Driven Jaynes–Cummings model with a Stark term: third level of a sector

A doublet (σz = ±1, σ₊ = σ₋† = |↑⟩⟨↓|) couples to an untruncated oscillator a. In units of a's quantum,
H = a†a + 1.5σz + 0.5σz a†a + 0.4(aσ₊ + a†σ₋) + 1.5(σ₊ + σ₋).
Enclose the third-lowest eigenvalue E among the states that H connects to |0,↓⟩ (no quanta).

Bounds are rounded outwards (lower ones down, upper ones up). Gaps and percentage errors come from the printed numbers.

aσ₊ annihilates |0,↓⟩, and σ₊ and a†σ₋ alternately generate |0,↓⟩, |0,↑⟩, |1,↓⟩, |1,↑⟩, |2,↓⟩, …. In this chain d(n) = ⟨n|H|n⟩ and β(n) = ⟨n−1|H|n⟩², counting sites from 0.
|j,↓⟩: d(2j) = j − 1.5 − 0.5j = 0.5j − 1.5, β(2j) = 0.16j.
|j,↑⟩: d(2j+1) = j + 1.5 + 0.5j = 1.5j + 1.5, β(2j+1) = 2.25.
Thus d = −1.5, 1.5, −1, 3, −0.5, 4.5, 0, 6, … and β = 0, 2.25, 0.16, 2.25, 0.32, 2.25, 0.48, 2.25, ….

For any weight q > 0, a link can lower the energy by at most qψ(n)² + (β/q)ψ(n−1)², by a completed square. So H ≥ diag R, with R(n) = d(n) − q(n) − β(n+1)/q(n+1) and q(0) = 0. For the tail, q(2j) = 0.125j and q(2j+1) = 4 give
R(2j) = 0.5j − 1.5 − 0.125j − 0.5625 = 0.375j − 2.0625,
R(2j+1) = 1.5j + 1.5 − 4 − 1.28 = 1.5j − 3.78.
Beyond site 9, R(n) ≥ R(10) = −0.1875 ≥ x = −0.983, so there the pivots of H − x, eliminated inwards by p(n) = d(n) − x − β(n+1)/p(n+1), are at least q(n). From q(10) = 0.625, rounding down:
p(9): 8.483 − 0.8/0.625 → 7.203
p(8): 1.483 − 2.25/7.203 → 1.17
p(7): 6.983 − 0.64/1.17 → 6.435
p(6): 0.983 − 2.25/6.435 → 0.633
p(5): 5.483 − 0.48/0.633 → 4.724
p(4): 0.483 − 2.25/4.724 → 0.006
p(3): 3.983 − 0.32/0.006 → −49.351
p(2): −0.017 + 2.25/49.351 → 0.028
p(1): 2.483 − 0.16/0.028 → −3.232
p(0): −0.517 + 2.25/3.232 → 0.179
With two negative pivots, Sylvester's law of inertia allows at most two levels below x, so E ≥ −0.983.

Cutting the chain after site 9 can only raise each level (Ritz). At x = −0.981, rounding up:
p(9): 8.481 → 8.481
p(8): 1.481 − 2.25/8.481 → 1.216
p(7): 6.981 − 0.64/1.216 → 6.455
p(6): 0.981 − 2.25/6.455 → 0.633
p(5): 5.481 − 0.48/0.633 → 4.723
p(4): 0.481 − 2.25/4.723 → 0.005
p(3): 3.981 − 0.32/0.005 → −60.019
p(2): −0.019 + 2.25/60.019 → 0.019
p(1): 2.481 − 0.16/0.019 → −5.94
p(0): −0.519 + 2.25/5.94 → −0.14
Three are negative, so E < −0.981.

Likewise, with more digits and enough sites to converge, for levels 1 to 4:
level | uncoupled | lower | upper
1 | −1.5 | −2.1565 | −2.1564
2 | −1 | −1.5504 | −1.5503
3 | −0.5 | −0.9819 | −0.9818
4 | 0 | −0.4348 | −0.4347
Levels 3 and 4 stay at least 0.547 apart.

Levels 2 to 4 have the mean spacing D ≈ 0.558. Each row is a separate certificate, whose pivots keep more digits than the worked ones.
last site kept | lower (pivots) | upper (chain cut there) | gap/D | time
2 | −2.28 (tail) | 2.17 | 8.0 | 3 ms
3 | −1.32 (tail) | 2.15 | 6.2 | 3 ms
5 | −1.03 | −0.92 | 0.20 | 3 ms
7 | −0.9863 | −0.9795 | 0.012 | 3 ms
10 | −0.981859 | −0.981846 | 2.3e-5 | 3 ms
12 | −0.981850228 | −0.981850173 | 9.9e-8 | 3 ms
(tail): set by the least R further out.

The uncertified eigenvector's largest weights are 73.6% on |2,↓⟩, 9.1% on |1,↓⟩ and 8.9% on |3,↓⟩, with ⟨a†a⟩ ≈ 2.00 and ⟨σz⟩ ≈ −0.841. Second-order perturbation theory about site 4 gives −0.5 − 0.32/3.5 − 2.25/5 ≈ −1.041, which is too low by 11% of D.